Raising a 2-RDM bound without knowing the answer: 5 electrons in 5 orbitals of the radical NB1[C]=N1 with its C–N4 bond stretched to 1.70 Å

The radical CH₂BN₂ (SMILES NB1[C]=N1, with its heavy atoms numbered from the left), with its C–N4 bond stretched from 1.28 to 1.70 Å. Bond lengths in Å: B–C 1.62; B–N4 1.37. We keep 5 electrons in 5 localized ROHF/6-31G orbitals of the doublet, and freeze the other 22. Filled in the mean field: 1 = σ(B–C–N4), 2 = π(B–C–N4). Half filled: 3 = sp(C). Empty: 4 = π*(C–N4), 5 = σ*(C–N4).

H = Σ h_pq E_pq + ½ Σ (pq|rs)(E_pq E_rs − δ_qr E_ps), where E_pq = a_p†a_q + b_p†b_q, and a and b annihilate up and down electrons. Our bounds are for this finite model, defined by these rounded integrals, with h_pq = h_qp, (pq|rs) = (qp|rs) = (rs|pq) and all others zero. Repulsion integrals under 3 were replaced by their mean field. All energies are in millihartree.
h11 = −2715, h22 = −2089, h33 = −1969, h44 = −1888, h55 = −1958, h13 = −38, h14 = 3, h15 = 46, h23 = −1, h24 = 16, h25 = −2, h34 = 2, h35 = −3
(11|11) = 610, (11|22) = 450, (11|33) = 437, (11|44) = 452, (11|55) = 561, (22|22) = 447, (22|33) = 338, (22|44) = 375, (22|55) = 438, (33|33) = 506, (33|44) = 464, (33|55) = 444, (44|44) = 527, (44|55) = 468, (55|55) = 582
(12|12) = 32, (13|13) = 34, (14|14) = 19, (15|15) = 152, (23|23) = 9, (24|24) = 93, (25|25) = 15, (34|34) = 26, (35|35) = 29, (45|45) = 25
(11|13) = 14, (11|15) = −6, (11|24) = −6, (11|25) = 3, (11|35) = 3, (22|13) = 12, (22|15) = −61, (22|23) = 5, (22|24) = −61, (22|34) = −3, (22|35) = −10, (33|15) = 82, (33|23) = −3, (33|24) = 67, (33|34) = 4, (33|35) = 29, (44|15) = 74, (44|24) = 76, (44|34) = 3, (44|35) = 19, (55|13) = 28, (55|15) = −14, (55|23) = 3, (55|24) = −5, (55|35) = 7
(12|14) = 7, (12|15) = 3, (12|24) = 3, (12|25) = −7, (12|34) = 4, (12|45) = 21, (13|15) = −17, (13|24) = −11, (13|35) = 16, (14|25) = 13, (14|34) = 5, (14|45) = 14, (15|23) = −6, (15|24) = 94, (15|34) = 4, (15|35) = 29, (23|24) = −5, (23|34) = 9, (23|45) = 3, (24|34) = 4, (24|35) = 20, (25|34) = 3, (34|45) = 7

We want a good lower bound on the energy E of the lowest doublet, and will compare with a trial state only at the end. The variational 2-RDM (two-electron reduced density matrix) lower bound, or bootstrap, is a semidefinite program. Its unknowns are the one- and two-body moments (expectation values), and it minimizes ⟨H⟩ under conditions that the true state meets. The moments that it finds, the minimizer, need not be those of any state. They can be taken real, and averaged over spin rotations. For an open shell, averaging over rotations makes the program smaller but the bound weaker. We start with the sum rules ⟨N⟩ = 5, ⟨E_pq N⟩ = 5⟨E_pq⟩ and ⟨S²⟩ = ¾, and with ⟨O†O⟩ ≥ 0 for every O that removes two electrons (the P condition), adds two (Q) or moves one (G). At each step we try further conditions, going on to larger ones, up to a limit, if none gains much. We shortlist them by their results, and from that list keep the cheapest that gains at least two thirds as much as the best.

For orbital 1, say, α1 = a1†a1, β1 = b1†b1, α1′ = 1 − α1, n1 = E11, m1 = 2 − n1, q1 = n1 − 1, S1 is its spin, and s1 projects on single occupation. Numbers are computed in floating point unless they are called proved. Proved bounds are rounded outwards. Unproved energies and gains can be off by 1 in their last digit, as we round them so that they add up. Working uses the printed numbers, an expectation value given without working uses the unrounded moments, and a 0 may be a small number rounded.

Step 1. P, Q and G give −7336.786. We show a few of the moments, rounded, in units of 10⁻⁴.
moment | meaning | minimizer
m2 | holes in π(B–C–N4) | 928
n4 | electrons in π*(C–N4) | 915
n5 | electrons in σ*(C–N4) | 439
m2n4 | holes in π(B–C–N4) times electrons in π*(C–N4) | 1400
m1n5 | holes in σ(B–C–N4) times electrons in σ*(C–N4) | 655
m2n5 | holes in π(B–C–N4) times electrons in σ*(C–N4) | 288
S2·S3 | spin correlation of π(B–C–N4) and sp(C) | −255
S2·S4 | spin correlation of π(B–C–N4) and π*(C–N4) | −245
S3·S4 | spin correlation of sp(C) and π*(C–N4) | 186
E42² | a pair from π(B–C–N4) to π*(C–N4) | −2785
E51E42 | electrons from σ(B–C–N4) to σ*(C–N4) and from π(B–C–N4) to π*(C–N4) | −2563
E51² | a pair from σ(B–C–N4) to σ*(C–N4) | −1862

Erdahl's T1 condition is ⟨O†O + OO†⟩ ≥ 0 for any sum O of products of three annihilators. The three-body terms cancel. T2 is like T1, but for products of a creator followed by two annihilators. The negative eigenvalues of the whole T1 matrix, over spin orbitals, add up to −1155 in those units, with most weight on products of the orbitals 234 (18%), 135 (17%), 134 (9%) and 125 (7%). Those of T2 add up to −4602, led by 4†34 (6%), 3†24 (5%), 3†15 (5%) and 4†15 (4%).

To find the numbered tests, we scan thousands of simple inequalities at the minimizer, and pick a few that it breaks, favouring short ones with a large estimated gain.

(1) This tests the amplitude for moving an electron from σ(B–C–N4) to σ*(C–N4) with the T1 operators u = a1b3a5, v = a3b3a5 and w = a1b1a3, writing (u,v) for ⟨u†v + vu†⟩.
(u,u) = ⟨α1β3α5 + α1′β3′α5′⟩ = ⟨α1′ − α1′β3 − α1′α5 + β3α5⟩ = 214 − 122 − 206 + 111 = −3, which is already impossible
(v,v) = ⟨α3β3α5 + α3′β3′α5′⟩ = ⟨1 − α3 − β3 − α5 + α3β3 + α3α5 + β3α5⟩ = 10000 − 5000 − 5000 − 220 + 5 + 102 + 111 = −2, which is already impossible
(w,w) = ⟨α1β1α3 + α1′β1′α3′⟩ = ⟨α3 + α1′β1′ − α1′α3 − β1′α3⟩ = 5000 + 112 − 87 − 122 = 4903
(u,v) = ⟨−a3†a1 + a3†a1β3 + a3†a1α5⟩ = −77 + 73 + (−18) = −22
(u,w) = ⟨a5†b3†b1a3⟩ = −370
(v,w) = ⟨−a5†b3†b1a1⟩ = −97
For O = 11u + 6v + w, (O,O) = 121(−3) + 36(−2) + 4903 + 132(−22) + 22(−370) + 12(−97) = −7740, which is impossible.

(2) The spin of sp(C) can couple to π*(C–N4) only while that holds one electron, and S3·S4 is −¾ in a singlet and ¼ in a triplet. So S3·S4 ≤ ¼ s4.
⟨¼ s4 − S3·S4⟩ = ¼(429) − 186 ≈ −79, which is impossible.

Braces limit O to some orbitals. Three sets in braces give the orbitals for each of O's three factors. Doublet or quartet limits O to that spin. We can ask that a few orbitals have a positive reduced density matrix, with only the electron numbers and spins that the other orbitals can complete. Its higher moments are new unknowns, shared with any other condition on those orbitals.
A condition's cost is its number of Lagrange multipliers: one for an equation or inequality, and r(r + 1)/2 for each spin block with r rows, which makes 1000 for P, Q and G. Its least eigenvalue is that of its matrix at the current minimizer, in the moments' units, with a row for each distinct product of operators. Its gain is the rise in the bound when we add it and solve again. A density matrix has a row for each allowed state. Higher moments are chosen to make the least eigenvalue as large as possible, even where kept conditions share them.
To search for good orbitals for a type of condition, we estimate the gains of many choices, solve with up to three of the most promising, and list the best. Other candidates may just take the orbitals of a numbered test. In all we solve with 11 conditions, and list 7.
condition | cost | least eigenvalue | gain
(2) alone | 1 | – | 0.201
(1) with any coefficients | 6 | −49 | 0.479
quartet T2 on {2,3,4}†{1}{5} | 6 | −3.2 | 0.008
density matrix of {3,4} | 15 | −39 | 0.209
(2) for every choice of orbitals | 20 | – | 0.201
T1 on {1,3,5} | 37 | −104 | 1.043
T1 on {3}{1,5}{2,4} | 46 | −78 | 0.878
We keep T1 on {1,3,5}, and the bound rises to −7335.743.

Step 2. From here on we mostly pick moments that have changed a lot, or that a test below depends on.
moment | meaning | last minimizer | minimizer
m2 | holes in π(B–C–N4) | 928 | 918
q3n4 | excess electrons in sp(C) times electrons in π*(C–N4) | −13 | −38
S1·S3 | spin correlation of σ(B–C–N4) and sp(C) | 52 | 9
S2·S3 | spin correlation of π(B–C–N4) and sp(C) | −255 | −160
E51E24 | electrons from σ(B–C–N4) to σ*(C–N4) and from π*(C–N4) to π(B–C–N4) | 591 | 571

The negative eigenvalues of T1 add up to −1039, led by 234 (24%), 135 (11%), 134 (10%) and 145 (8%). Those of T2 add up to −4025, led by 4†34 (6%), 3†24 (6%), 2†15 (5%) and 4†15 (4%).

(3) This tests the amplitude for moving an electron from π(B–C–N4) to π*(C–N4) with the T1 operators u = a2b3a4, v = a2a3b4 and w = a3a4b4.
(u,u) = ⟨α2β3α4 + α2′β3′α4′⟩ = ⟨α2′ − α2′β3 − α2′α4 + β3α4⟩ = 19
(v,v) = ⟨α2α3β4 + α2′α3′β4′⟩ = ⟨α2′ − α2′α3 − α2′β4 + α3β4⟩ = 75
(w,w) = ⟨α3α4β4 + α3′α4′β4′⟩ = ⟨1 − α3 − α4 − β4 + α3α4 + α3β4 + α4β4⟩ = 4775
(u,v) = ⟨−a3†b4†b3a4⟩ = 122
(u,w) = ⟨−a3†b4†b3a2⟩ = 495
(v,w) = ⟨a4†a2 − a4†a2α3 − a4†a2β4⟩ = 324
For O = 11u − 6v − w, (O,O) = 121(19) + 36(75) + 4775 − 132(122) − 22(495) + 12(324) = −13332, which is impossible.

(4) This tests the amplitude for moving an electron from π(B–C–N4) to π*(C–N4) with the T2 operators u = a3†a2a4, v = b3†a2b4 and w = b3†a4b4.
(u,u) = ⟨α2α3′α4 + α2′α3α4′⟩ = ⟨α4 + α2′α3 − α2′α4 − α3α4⟩ = 455 + 281 − 422 − 279 = 35
(v,v) = ⟨α2β3′β4 + α2′β3β4′⟩ = ⟨β4 + α2′β3 − α2′β4 − β3β4⟩ = 455 + 175 − 259 − 279 = 92
(w,w) = ⟨β3′α4β4 + β3α4′β4′⟩ = ⟨β3 − β3α4 − β3β4 + α4β4⟩ = 4994 − 157 − 279 + 243 = 4801
(u,v) = ⟨a3†b4†b3a4⟩ = −122
(u,w) = ⟨−a3†b4†b3a2⟩ = 495
(v,w) = ⟨−a4†a2β3 + a4†a2β4⟩ = −149 + (−176) = −325
For O = 12u + 7v − w, (O,O) = 144(35) + 49(92) + 4801 + 168(−122) − 24(495) − 14(−325) = −13477, which is impossible.

T2′ extends T2 by letting each of its two squares add its own single annihilators, on any of the same orbitals, to O.
We solve with 13 conditions, and list 7.
condition | cost | least eigenvalue | gain
(3) alone | 1 | – | 0.368
T1 on {3}{4}{2,4} | 7 | −95 | 0.694
T1 on {4}{2,3}{2,4} | 16 | −96 | 0.717
T1 on {3}{1,5}{2,4} | 46 | −76 | 0.679
quartet T2 on {1,4}†{1,2}{2,4,5} | 55 | −24 | 0.286
T2′ on {3}†{2,4}{2,4} | 56 | −98 | 0.549
density matrix of {2,3,4} | 103 | −12 | 1.062
We keep T1 on {4}{2,3}{2,4}, and the bound rises to −7335.026.

Step 3.
moment | meaning | last minimizer | minimizer
n5 | electrons in σ*(C–N4) | 428 | 419
S2·S3 | spin correlation of π(B–C–N4) and sp(C) | −160 | −129
S2·S5 | spin correlation of π(B–C–N4) and σ*(C–N4) | 48 | 59
S3·S4 | spin correlation of sp(C) and π*(C–N4) | 183 | 80
E53 | an electron from sp(C) to σ*(C–N4) | −145 | −154

The negative eigenvalues of T1 add up to −1052, led by 234 (17%), 135 (16%), 125 (12%) and 235 (11%). Those of T2 add up to −3617, led by 4†15 (5%), 3†15 (5%), 3†24 (5%) and 2†23 (4%).

(5) The spin of π(B–C–N4) can couple to σ*(C–N4) only while that holds one electron. So S2·S5 ≤ ¼ s5.
⟨¼ s5 − S2·S5⟩ = ¼(204) − 59 = −8, which is impossible.

We solve with 21 conditions, and list 10.
condition | cost | least eigenvalue | gain
density matrix of {2,5} | 15 | −4.8 | 0.028
density matrix of {1,4} | 15 | −0.50 | 0.001
(5) for every choice of orbitals | 20 | – | 0.021
T1 on {1}{4,5}{1,2,4,5} | 61 | −23 | 0.278
density matrix of {2,3,4} | 103 | −4.6 | 0.345
quartet T2 on {1,2,3,4,5}†{1,5}{2,5} | 120 | −23 | 0.401
density matrices of {1,2,5} and {2,4,5} | 206 | −2.9 | 0.321
T1 on {1,2,4,5} | 220 | −33 | 0.619
T1 on {2,4}{1,2,4}{1,3,4,5} | 328 | −80 | 1.140
T2′ on {1,2,3,4,5}†{5}{1,2} | 520 | −19 | 0.298
We keep T1 on {2,4}{1,2,4}{1,3,4,5}, and the bound rises to −7333.886.

Step 4.
moment | meaning | last minimizer | minimizer
n4 | electrons in π*(C–N4) | 896 | 855
q3n5 | excess electrons in sp(C) times electrons in σ*(C–N4) | −28 | −59
S1·S2 | spin correlation of σ(B–C–N4) and π(B–C–N4) | −82 | −60
S4·S5 | spin correlation of π*(C–N4) and σ*(C–N4) | −79 | −57
E51 | an electron from σ(B–C–N4) to σ*(C–N4) | −590 | −613

The negative eigenvalues of T1 add up to −452, led by 135 (22%), 234 (13%), 145 (10%) and 134 (8%). Those of T2 add up to −1297, led by 5†35 (7%), 2†15 (7%), 3†15 (7%) and 1†15 (5%).

(6) This tests the amplitude for moving two electrons from π(B–C–N4) and π*(C–N4) to σ(B–C–N4) and σ*(C–N4) with the T1 operators u = a1a3a5 and v = a2a3a4.
(u,u) = ⟨α1α3α5 + α1′α3′α5′⟩ = ⟨α1′ − α1′α3 − α1′α5 + α3α5⟩ = 194 − 84 − 187 + 77 = 0
(v,v) = ⟨α2α3α4 + α2′α3′α4′⟩ = ⟨α2′ − α2′α3 − α2′α4 + α3α4⟩ = 433 − 250 − 389 + 225 = 19
(u,v) = ⟨a1†a5†a4a2⟩ = −13
For O = 2u + v, (O,O) = 4(0) + 19 + 4(−13) = −33, which is impossible.

We solve with 17 conditions, and list 8.
condition | cost | least eigenvalue | gain
(6) alone | 1 | – | 0.054
density matrix of {1,3,5} | 103 | −1.0 | 0.299
T1 on {1,5}{2,4}{1,3,5} | 157 | −14 | 0.228
T2′ on {1,5}†{1,3}{1,3,5} | 274 | −8.5 | 0.119
density matrices of {1,2,5}, {1,3,5} and {1,4,5} | 309 | −1.1 | 0.543
all of T1 | 875 | −61 | 0.951
quartet T2 | 1275 | −24 | 0.589
T2′ on {1,2,3,5}†{1,5}{1,2,4,5} | 1921 | −37 | 0.420
We keep all of T1, and the bound rises to −7332.935.

Step 5.
moment | meaning | last minimizer | minimizer
m2 | holes in π(B–C–N4) | 866 | 839
s3 | sp(C) singly occupied | 9931 | 9957
m1q3 | holes in σ(B–C–N4) times excess electrons in sp(C) | −40 | −18
E21² | a pair from σ(B–C–N4) to π(B–C–N4) | 114 | 57
E54² | a pair from π*(C–N4) to σ*(C–N4) | 113 | 64

The negative eigenvalues of T2 add up to −164, led by 1†15 (11%), 5†15 (10%), 3†15 (7%) and 5†35 (7%).

We solve with 9 conditions, and list 6.
condition | cost | least eigenvalue | gain
density matrices of {1,2,3}, {1,2,4}, {1,2,5} and {1,3,5} | 412 | −0.43 | 0.105
density matrix of {1,3,4,5} | 750 | −0.47 | 0.457
quartet T2 on {1,3,4,5}†{1,3,4,5}{2,3,4,5} | 820 | −4.1 | 0.064
quartet T2 | 1275 | −6.9 | 0.193
T2′ on {1,2,3,4,5}†{1,5}{1,2,3,5} | 2810 | −11 | 0.217
T2 on {1,2,3,4,5}†{1,4,5}{1,2,3,4,5} | 6600 | −11 | 0.282
We keep the density matrix of {1,3,4,5}, and the bound rises to −7332.478.

Step 6.
moment | meaning | last minimizer | minimizer
q3 | excess electrons in sp(C) | −24 | −12
m1q3 | holes in σ(B–C–N4) times excess electrons in sp(C) | −18 | 2
S3·S5 | spin correlation of sp(C) and σ*(C–N4) | −39 | −30
E42 | an electron from π(B–C–N4) to π*(C–N4) | 1531 | 1542
E41E52 | electrons from σ(B–C–N4) to π*(C–N4) and from π(B–C–N4) to σ*(C–N4) | 559 | 611

The negative eigenvalues of T2 add up to −53, led by 2†14 (11%), 4†24 (11%), 3†15 (10%) and 4†25 (6%).

condition | cost | least eigenvalue | gain
density matrices of {1,2,3}, {1,2,4}, {1,2,5} and {2,3,4} | 412 | 0.03 | 0.000
T2′ on {1,2,3,4,5}†{2,5}{1,2,3,4,5} | 4725 | −12 | 0.360
T2 on {1,2,3,4,5}†{1,4,5}{1,2,3,4,5} | 6600 | −5.0 | 0.075
We keep T2′ on {1,2,3,4,5}†{2,5}{1,2,3,4,5}, and the bound rises to −7332.118.

We stop here, as the conditions' gains have become small next to their total so far.

How much is still missing? The bound has risen by 4.668, while the sum of T2's negative eigenvalues, in units of 10⁻⁴, has gone from −4602 to −20. But that sum can't see what T2 itself misses, so a small one doesn't mean a small gap. To know, we need an upper bound.
A configuration lists the number of electrons in each orbital. The upper bound comes from a trial state, here the lowest doublet eigenvector, at −7331.215. Its main configurations, with their weights rounded down, are 22100 93.0%, 21110 2.1%, 11111 1.7%, 20120 1.7%, 02102 0.70%, 12101 0.19%. So the gap was 5.571 and is now 0.903, with 84% of it closed.

These six additions cost 6731. Leaving out each addition in turn would lose 0.000, 0.000, 0.000, 0.150, 0.190 and 0.360. So T1 on {2,4}{1,2,4}{1,3,4,5}, for one, could now be dropped. For comparison, P, Q and G would leave 1.720 with all of T1 at a cost of 875, or 0.530 with all of T2′ at a cost of 10455.

For the member of the multiplet with Sz = S, which S₊ annihilates, instead of the average over rotations, P, Q and G alone would cost 2795 and leave an energy gap of 2.092.

For the conditions that we kept, the Lagrange multipliers write H as a constant plus terms with nonnegative expectation values (a sum-of-squares certificate, too long to print). Rounding them and the trial state, checking in exact arithmetic and rounding the result outwards proves −7332.119 ≤ E ≤ −7331.214.
Evaluating the certificate in the trial state shows where the remaining gap is, rounded so as to add up: 0.020 in P, 0.028 in Q, 0.431 in G, 0.075 in all of T1, 0.043 in the density matrix of {1,3,4,5} and 0.306 in T2′ on {1,2,3,4,5}†{2,5}{1,2,3,4,5}. The other conditions have under 0.001 each.